Grand potential of free fermions on a three-dimensional net with coordination 4 and 6 at T = 1/4

The infinite net has sites A, B and C in each cell (r₁,r₂,r₃). The bonds are A–B, A–B(0,−1,0), A–C(1,0,0), A–C(1,0,−1), B–B(1,0,0), B–C, B–C(0,1,0), C–C(1,0,0) and their translates, where a bare letter means cell 0. Spinless fermions hop with the one-particle matrix h, whose elements are −1 on every bond, at zero chemical potential. With Boltzmann's constant 1, bound W = −T ln 2 − Ω, where Ω is the grand potential per site.

Bounds are rounded outwards (lower ones down, upper ones up), and the gaps between them come from the printed numbers.

Over h's eigenvalues ε, Ω = ⟨ε⟩/2 − T⟨ln 2cosh(ε/2T)⟩. So W is the mean of g(x) = (1/4) ln cosh(2√x) over the spectrum of x = h². As a sum of T ln(1 + x/ν²) over Matsubara frequencies ν, g has derivatives of alternating sign. The absolute entries of h map the site weights (3, 4, 4) to (16, 22, 22), at most 11/2 times as much, so x ≤ 121/4.

Summing the squares in a row of hᵏ gives the diagonal of h²ᵏ.
At A, h²: 4×1² = 4; h⁴: 4² + 3² + 2×2² + 13×1² = 46; h⁶: 13² + 2×12² + 9² + 2×6² + 5² + 2×4² + 6×3² + 12×2² + 15×1² = 784; h⁸: 51² + 46² + 2×40² + 2×28² + 27² + 4×23² + 4×20² + 2×16² + 2×9² + 4×8² + 5×7² + 3×6² + 10×5² + 3×4² + 12×3² + 12×2² + 15×1² = 15682.
At B, h²: 6×1² = 6; h⁴: 6² + 2×3² + 6×2² + 8×1² = 86; h⁶: 2×16² + 2×15² + 2×12² + 4×6² + 2×5² + 8×3² + 10×2² + 12×1² = 1568; h⁸: 86² + 2×57² + 2×45² + 2×44² + 2×40² + 4×28² + 2×21² + 2×20² + 4×12² + 4×10² + 4×8² + 2×7² + 8×6² + 8×5² + 8×4² + 14×3² + 12×1² = 31918.
At C, h²: 6×1² = 6; h⁴: 6² + 3×3² + 2×2² + 13×1² = 84; h⁶: 2×16² + 2×15² + 13² + 9² + 3×5² + 8×4² + 4×3² + 10×2² + 13×1² = 1504; h⁸: 84² + 2×57² + 51² + 2×45² + 2×32² + 2×28² + 27² + 4×23² + 2×22² + 2×21² + 2×10² + 8×9² + 2×8² + 7×7² + 9×6² + 5×4² + 12×3² + 8×2² + 13×1² = 30392.

For k = 0, 1, …, the moments mₖ = ⟨xᵏ⟩ begin 1, 16/3, 72, 3856/3, 77992/3, 566172, 12966976, 924466048/3. The means of (121/4 − x)xᵏ begin 299/12, 268/3, 2678/3, 12884, 660742/3, 4159727.

A Gauss, Radau or Lobatto rule replaces the spectrum by a few weighted nodes with the same moments up to order K, fixing none, one or both ends of x's range as nodes. The others are the roots of a polynomial that is orthogonal under the weight which vanishes at those ends. The rule integrates a Hermite interpolant of g, whose remainder has one sign, so rules with a node at 0 give lower bounds and the others upper bounds.
K = 1: Lobatto gives (299/363) g(0) + (64/363) g(121/4), so W ≥ 0.454.
   Gauss gives g(16/3), so W ≤ 0.982.
K = 2: Radau gives (49/81) g(0) + (32/81) g(27/2), so W ≥ 0.657.
   Radau gives 0.9344 g(1072/299) + 0.06556 g(121/4) ≈ 0.723 + 0.169, so W ≤ 0.892.
K = 3: Lobatto gives 0.52815 g(0) + 0.44132 g(1339/134) + 0.030527 g(121/4) ≈ 0 + 0.6211 + 0.0787, so W ≥ 0.699.
   Gauss, from the roots of 49x² − 1014x + 1880, gives 0.8025 g(2.059) + 0.19754 g(18.635) ≈ 0.4373 + 0.3921, so W ≤ 0.830.
K = 4: Radau, from the roots of 235x² − 6484x + 30899, gives 0.4284 g(0) + 0.45215 g(6.125) + 0.11944 g(21.47) ≈ 0 + 0.481 + 0.256, so W ≥ 0.737.
   Radau, from the roots of 256713x² − 4343066x + 6374104, gives 0.7455 g(1.623) + 0.2391 g(15.29) + 0.01542 g(121/4) ≈ 0.347 + 0.426 + 0.040, so W ≤ 0.813.
K = 5: Lobatto, from the roots of 796763x² − 18392200x + 68872493, gives 0.3764 g(0) + 0.4560 g(4.703) + 0.1584 g(18.38) + 0.009193 g(121/4) ≈ 0 + 0.415 + 0.312 + 0.024, so W ≥ 0.751.
   Gauss, from the roots of 79426x³ − 2848169x² + 24032744x − 25195352, gives 0.67207 g(1.2183) + 0.2565 g(11.03) + 0.07139 g(23.62) ≈ 0.2565 + 0.3815 + 0.1611, so W ≤ 0.800.

Gaps are relative to the last row's midpoint, W ≈ 0.780, and some odd K are skipped.
K | W ≥ | W ≤ | gap/W
6 | 0.763 | 0.794 | 4.0%
7 | 0.768 | 0.789 | 2.7%
8 | 0.772 | 0.787 | 1.9%
10 | 0.7763 | 0.7827 | 0.82%
12 | 0.7779 | 0.7811 | 0.41%
14 | 0.7787 | 0.7803 | 0.21%
These rules and 14 exact moments took 0.3 s. The high-temperature series begins 8/3 − 24 + 61696/135 − 10606912/945 ≈ −10789, with growing terms. At K = 8, knowing only x ≤ 121/2 gives W ≤ 0.788, and having no ceiling W ≤ 0.789, which multiply the gap by 1.1 and 1.1.

Now reverse the hopping's sign on the B–C(0,1,0) bonds.
At A, h²: 4×1² = 4; h⁴: 4² + 2² + 14×1² = 34; h⁶: 10² + 2×9² + 6² + 2×4² + 2×3² + 8×2² + 20×1² = 400.
At B, h²: 6×1² = 6; h⁴: 6² + 3² + 3×2² + 9×1² = 66; h⁶: 14² + 2×13² + 2×10² + 6² + 5² + 5×3² + 6×2² + 16×1² = 880.
At C, h²: 6×1² = 6; h⁴: 6² + 3² + 2×2² + 15×1² = 68; h⁶: 14² + 2×13² + 10² + 2×9² + 5² + 2×4² + 3×3² + 12×2² + 16×1² = 944.
The moments become 1, 16/3, 56, 2224/3, 32680/3, 509036/3, …, first differing at m₂. With the same K for both models, it takes K = 5 to prove that this lowers Ω, by W ≥ 0.814 against the old bound, W ≤ 0.800.